Lowest level of a polyomino of 15 squares with free, attractive and hard walls

· · A B · ·
C D E F G H
I J K L M ·
· N O · · ·

In the union of these 15 unit squares, a particle has the energy ∫|∇ψ|² + ∮αψ², so that ∂ψ/∂n + αψ = 0 on the boundary. Here α = ∞ (hard, ψ = 0) along the top of GH; α = −2 along the right of O and the right of H; and α = 0 (free, or Neumann) on every other wall. Bound the lowest eigenvalue λ, in the continuum, and decide its sign. Also bound s = ∫ψ² over the walls with α = −2, for the normalized ground state.

Bounds are rounded outwards (lower ones down, upper ones up). Gaps and the bounds on s come from the printed numbers.

Along a straight run of squares, the energy per unit probability is at least the lowest level of an interval with the same length and end coefficients.

direction | runs | length | α at the ends | level ≥
along x | AB | 2 | 0, 0 | 0
along x | CDEFGH | 6 | −2, 0 | −4.001
along x | IJKLM | 5 | 0, 0 | 0
along x | NO | 2 | −2, 0 | −4.006
along y | AEKO | 4 | 0, 0 | 0
along y | BFL, DJN | 3 | 0, 0 | 0
along y | CI | 2 | 0, 0 | 0
along y | GM | 2 | 0, ∞ | 0.616
along y | H | 1 | 0, ∞ | 2.467

No square's two runs are cheaper than N's, so slicing gives λ ≥ −4.006.

From above, try a piecewise bilinear ψ with these corner values:

 ·  ·  0  0  0  ·  ·
 0  0  0  0  0  0  0
 0  0  1  1  1  0  0
 0  1  2  6  0  0  ·
 ·  1  2 20  ·  ·  ·

Summed over A to O, ∫|∇ψ|² = (0 + 0 + 0 + 4 + 6 + 6 + 4 + 0 + 4 + 12 + 94 + 114 + 4 + 6 + 1216)/6 = 245 and ∫ψ² = (0 + 0 + 0 + 4 + 12 + 12 + 4 + 0 + 4 + 42 + 268 + 192 + 4 + 84 + 2584)/36 = 535/6. The integral of ψ² is 556/3 where α = −2. So λ ≤ −754/535 ≤ −1.409.

Hersch's method gives each shared edge its own number p, and adds p∫ψ² over that edge to the energy on one side and −p∫ψ² on the other, which changes nothing in total. Each square then separates into intervals with these Robin coefficients at their ends (α at walls), and λ is at least the lowest square's level. The table gives each interval's two coefficients and its ground state, with rounded constants and coordinates measured within the square, and adds up the exact levels, each rounded down.

square | x ends: ground state | y ends: ground state | level ≥
A | (0, 0.3): cos(0.522x) | (−1.6, 0): cosh(1.71(1−y)) | 0.272 − 2.920 = −2.648
B | (−0.3, 0): cosh(0.577(1−x)) | (−1.4, 0): cosh(1.54(1−y)) | −0.333 − 2.360 = −2.693
C | (0, −1.2): cosh(1.37x) | (−0.6, 0): cosh(0.861(1−y)) | −1.869 − 0.742 = −2.611
D | (1.2, 0): cos(0.918(1−x)) | (−1.8, 0): cosh(1.88(1−y)) | 0.842 − 3.554 = −2.712
E | (0, 0): 1 | (−1.6, 1.6): exp(−1.6y) | −2.560
F | (0, 1.9): cos(1.06x) | (−1.9, 1.4): cosh(1.91(1−y) + 0.93) | 1.126 − 3.660 = −2.534
G | (−1.9, 1.6): cosh(1.91(1−x) + 1.2) | (−0.6, ∞): sin(1.05(1−y)) | −3.639 + 1.108 = −2.531
H | (−1.6, −2): cosh(2.27x − 0.88) | (0, ∞): cos(πy/2) | −5.136 + 2.467 = −2.669
I | (0, −1.7): cosh(1.80x) | (0, 0.6): cos(0.705y) | −3.227 + 0.497 = −2.730
J | (1.7, −1.7): exp(1.7x) | (−0.5, 1.8): sin(0.527(1−y) + 0.28) | −2.890 + 0.277 = −2.613
K | (1.7, 1.9): cos(1.65x − 0.80) | (−2.3, 1.6): cosh(2.31(1−y) + 0.85) | 2.734 − 5.329 = −2.595
L | (−1.9, 1.7): cosh(1.90(1−x) + 1.4) | (0, 1.9): cos(1.06y) | −3.629 + 1.126 = −2.503
M | (−1.7, 0): cosh(1.80(1−x)) | (0, 0.6): cos(0.705y) | −3.227 + 0.497 = −2.730
N | (0, −1.6): cosh(1.71x) | (0, 0.5): cos(0.653y) | −2.920 + 0.426 = −2.494
O | (1.6, −2): cosh(2.01x + 1.1) | (0, 2.3): cos(1.12y) | −4.033 + 1.250 = −2.783

Hence λ ≥ −2.783, set by O. Subdividing tightens this. Each row below uses the optimal p on its grid for the lower bound, and Rayleigh–Ritz with piecewise biquadratic functions for the upper one. The best trial state's kinetic energy is 4.60. Graded parts grow as 1:3:5:… from both ends.

parts per side | numbers p | functions | lower | upper | gap/kinetic energy | time
1 | 20 | 76 | −2.761 | −2.433 | 7.1% | 6 ms
2 equal | 100 | 272 | −2.676 | −2.536 | 3.0% | 10 ms
4 graded | 440 | 1024 | −2.605 | −2.567 | 0.83% | 50 ms
8 graded | 1840 | 3968 | −2.5832 | −2.5736 | 0.21% | 0.2 s
16 graded | 7520 | 15616 | −2.5770 | −2.5744 | 0.057% | 0.9 s

The attraction pulls λ below zero, which the bilinear trial state is the first to prove.

If α = −2 is changed to β, the old ground state shows that the new level is at most −2.5744 + (β + 2)s.

β | lower | upper | hence
−3 | −7.2920 | −7.2860 | s ≤ 4.72
−2.2 | −3.3435 | −3.3387 | s ≤ 3.85
−1.8 | −1.9083 | −1.9043 | s ≥ 3.33
−1 | −0.2677 | −0.2659 | s ≥ 2.30

The best biquadratic trial state has s = 3.59, with 100.0% along the right of O and <0.1% along the right of H.